Testing second-order perturbation theory for a quadratic-plus-sextic potential in four dimensions

(a) A particle in four dimensions has H = −∇² + V with V = r⁶/80 + r² (ħ²/2m = 1). E₀ is its lowest energy with angular momentum ℓ = 1. Let C be the energy through second order in P = r⁶/80. First order is too high and the second-order term is negative, which suggests E₀ ≥ C. Prove or refute this.
(b) As in (a), with V = r⁶/20 + r² and P = r⁶/20.

Bounds are rounded outwards (lower ones down, upper ones up), and in the proof C is rounded towards E₀. Gaps and percentages come from the rounded numbers as printed.

(a) Writing ψ = rYf(r), with Y a spherical harmonic, makes f a radial function in 6 dimensions, with ∇²f = f″ + 5f′/r and weight r⁵.

Without P the state is φ = e^(−r²/2), at energy 6. Averaging over the normalized φ², ⟨rⁿ⁺²⟩/⟨rⁿ⟩ = (n + 6)/2, so ⟨r²⟩ = 3, ⟨r⁴⟩ = 12, ⟨r⁶⟩ = 60, ⟨r⁸⟩ = 360, ⟨r¹⁰⟩ = 2520 and ⟨r¹²⟩ = 20160. Then the first order is ⟨r⁶/80⟩ = 3/4. The correction gφ solves −∇²g + 2rg′ = 3/4 − r⁶/80, and matching powers gives g = −r⁶/960 − r⁴/128 − r²/16. The second order is
  ⟨g(P − 3/4)⟩ = ⟨−r¹²/76800 − r¹⁰/10240 − r⁸/1280 + r⁶/1280 + 3r⁴/512 + 3r²/64⟩ = −21/80 − 63/256 − 9/32 + 3/64 + 9/128 + 9/64 = −681/1280
so C = 6 + 3/4 − 681/1280 = 7959/1280 < 6.218.

For real W(r), integrating ‖f′ + Wf‖² by parts gives H = A†A + U, with A = d/dr + W and U = V + div W − W², where div W = W′ + 5W/r (it is enough to treat f that vanish near r = 0). As A†A ≥ 0, E₀ ≥ inf U, and a number lies under U if the difference can be written with no negative term. With W = ar, U = r⁶/80 + (1 − a²)r² + 6a, and inf U is largest near a = 1.13. For W = 7r/6,
  div W = 7 and W² = 49r²/36
  U = r⁶/80 − 13r²/36 + 7
  U − 25/4 = r⁶/80 − 13r²/36 + 3/4 = (1/80)r²(r² − 10/3)² + (1/12)(r² − 3)² ≥ 0
so E₀ ≥ 25/4 = 6.25. That exceeds C, so the claim is true here.

Upper bound. The mean energy of any trial state is at least E₀. The state f = e^(−ar²/2) has ⟨rⁿ⁺²⟩/⟨rⁿ⟩ = (n + 6)/(2a), and kinetic energy 3a. So ⟨H⟩ = 3a + 3/(4a³) + 3/a, which has a minimum near a = 1.22, and a = 5/4 gives E₀ ≤ 15/4 + 48/125 + 12/5 = 3267/500 = 6.534.

A more flexible state does better. Take f = (1 + r²/4)φ with φ = e^(−3r²/4), so that f′/φ = −3r³/8 − r. Averaging over the normalized φ², ⟨rⁿ⁺²⟩/⟨rⁿ⟩ = (n + 6)/3, so ⟨r²⟩ = 2, ⟨r⁴⟩ = 16/3, ⟨r⁶⟩ = 160/9, ⟨r⁸⟩ = 640/9 and ⟨r¹⁰⟩ = 8960/27. Then
  norm = ⟨r⁴/16 + r²/2 + 1⟩ = 1/3 + 1 + 1 = 7/3
  kinetic = ⟨9r⁶/64 + 3r⁴/4 + r²⟩ = 5/2 + 4 + 2 = 17/2
  potential = ⟨r¹⁰/1280 + r⁸/160 + 3r⁶/40 + r⁴/2 + r²⟩ = 7/27 + 4/9 + 4/3 + 8/3 + 2 = 181/27
and E₀ ≤ (17/2 + 181/27)/(7/3) = 821/126 < 6.516.

So 6.250 ≤ E₀ ≤ 6.516, a gap of 4.1% of the height above the bottom of the well. Numerically (uncertified) E₀ ≈ 6.5124. On the same scale the lower bound misses it by 4.0%, and the upper bounds 6.534 and 6.516 by 0.33% and 0.055%. C ≈ 6.2180 lies below the numerical E₀ by 4.5% of that scale.

(b) Without P the state is φ = e^(−r²/2), at energy 6. Averaging over the normalized φ², ⟨rⁿ⁺²⟩/⟨rⁿ⟩ = (n + 6)/2, so ⟨r²⟩ = 3, ⟨r⁴⟩ = 12, ⟨r⁶⟩ = 60, ⟨r⁸⟩ = 360, ⟨r¹⁰⟩ = 2520 and ⟨r¹²⟩ = 20160. Then the first order is ⟨r⁶/20⟩ = 3. The correction gφ solves −∇²g + 2rg′ = 3 − r⁶/20, and matching powers gives g = −r⁶/240 − r⁴/32 − r²/4. The second order is
  ⟨g(P − 3)⟩ = ⟨−r¹²/4800 − r¹⁰/640 − r⁸/80 + r⁶/80 + 3r⁴/32 + 3r²/4⟩ = −21/5 − 63/16 − 9/2 + 3/4 + 9/8 + 9/4 = −681/80
so C = 6 + 3 − 681/80 = 39/80 < 0.488.

With W = ar, U = r⁶/20 + (1 − a²)r² + 6a, and inf U is largest near a = 1.33. For W = 3r/2,
  div W = 9 and W² = 9r²/4
  U = r⁶/20 − 5r²/4 + 9
  U − 13/2 = r⁶/20 − 5r²/4 + 5/2 = (r² − 3)²(r²/20 + 11/40) + (1/40)(r² − 1)² ≥ 0
so E₀ ≥ 13/2 = 6.5. That exceeds C, so the claim is true here.

Upper bound. The state f = e^(−ar²/2) has ⟨rⁿ⁺²⟩/⟨rⁿ⟩ = (n + 6)/(2a), and kinetic energy 3a. So ⟨H⟩ = 3a + 3/a³ + 3/a, which has a minimum near a = 1.52, and a = 3/2 gives E₀ ≤ 9/2 + 8/9 + 2 = 133/18 < 7.389.

A more flexible state does better. Take f = (1 + r²/2)φ with φ = e^(−r²), so that f′/φ = −r³ − r. Averaging over the normalized φ², ⟨rⁿ⁺²⟩/⟨rⁿ⟩ = (n + 6)/4, so ⟨r²⟩ = 3/2, ⟨r⁴⟩ = 3, ⟨r⁶⟩ = 15/2, ⟨r⁸⟩ = 45/2 and ⟨r¹⁰⟩ = 315/4. Then
  norm = ⟨r⁴/4 + r² + 1⟩ = 3/4 + 3/2 + 1 = 13/4
  kinetic = ⟨r⁶ + 2r⁴ + r²⟩ = 15/2 + 6 + 3/2 = 15
  potential = ⟨r¹⁰/80 + r⁸/20 + 3r⁶/10 + r⁴ + r²⟩ = 63/64 + 9/8 + 9/4 + 3 + 3/2 = 567/64
and E₀ ≤ (15 + 567/64)/(13/4) = 1527/208 < 7.342.

So 6.500 ≤ E₀ ≤ 7.342, a gap of 11% of the height above the bottom of the well. Numerically (uncertified) E₀ ≈ 7.3256. On the same scale the lower bound misses it by 11%, and the upper bounds 7.389 and 7.342 by 0.87% and 0.22%. C = 0.4875 lies below the numerical E₀ by 93% of that scale.